Exactly solvable pieces for the mixed-spin (1/2, 2) Heisenberg model on the Lieb lattice

Spins 1/2 (A sites) and 2 (B sites) sit on the infinite Lieb lattice (a square lattice with an extra site on every bond). Its 2D cell has three sites (A, B1, B2), and B1(0,1) is B1 shifted by (0,1) cells. Each cell's four bonds are equivalent, with J = 1: A–B1, A–B1(0,1), A–B2, A–B2(1,0).
H = Σ J Sᵢ·Sⱼ counts each bond once, with ħ = 1. Bound the ground-state energy per site, e.

Decimal bounds are rounded outwards (lower ones down, upper ones up). Gaps and percentages come from the printed numbers.

Let c be the mean of ⟨S·S⟩ over the bonds. There are 4/3 bonds per site, so e = (4/3)c. An operator inequality on a small piece, averaged over its symmetry copies, constrains c in any state. Minimizing e under such constraints gives a lower bound. A piece's sites are numbered as listed, and a sum of spins shares its letter with its quantum number.

Single bonds allow −3/2 ≤ c ≤ 1 for spins 1/2 and 2, so e ≥ −2, with the optimum c = −3/2.

Stars.
(a) On the four-arm star {A, B1, B2, B1(0,1), B2(1,0)}, K = S₂+S₃+S₄+S₅ and T = S₁+K give S₁·K = (1/2)T(T+1) − (1/2)K(K+1) − 3/8, with minimum −9/2 at (K, T) = (8, 15/2) (next −4 at (7, 13/2), then −7/2 at (6, 11/2)). Its four bonds give 4c ≥ −9/2, which the last optimum's −6 violates.
By (a), e = (1/3)(4c) ≥ −3/2, now at c = −9/8.

Trial states give upper bounds.
Put B1 and B2 down and A up in every cell. Then 4 of 4 bonds are antiparallel, so c = −1 and e ≤ −4/3 < −1.3333.
On each antiparallel bond, with i up and j down, now apply exp(−2iθ SˣᵢSʸⱼ), and write s = sin θ, u = cos θ. These gates commute, and a partner of spin S shortens a site's mean spin by u^(2S). Summing 2S over a site's partners gives m = 16 (A) and 2 (B1, B2). With g = uᵐ⁻¹, a gated bond's ⟨S·S⟩ is multiplied by gᵢgⱼ + s(gᵢ + gⱼ):
  c = −u¹⁶ − su − su¹⁵
At s = 0.12, c ≈ −1.1172 and e ≤ −1.4896.

Each row keeps the pieces above it, except in the last column. Gaps run from the exact fractions above to the −1.4896 of the gated state, relative to its magnitude.
pieces added | inequalities kept for these pieces (the strongest for each left side) | e ≥ | gap | e ≥ from these and single bonds
single bonds | 2 | −2.0000 | 34% | −2.0000
stars | 1 | −1.5000 | 0.70% | −1.5000

So −1.5000 ≤ e ≤ −1.4896.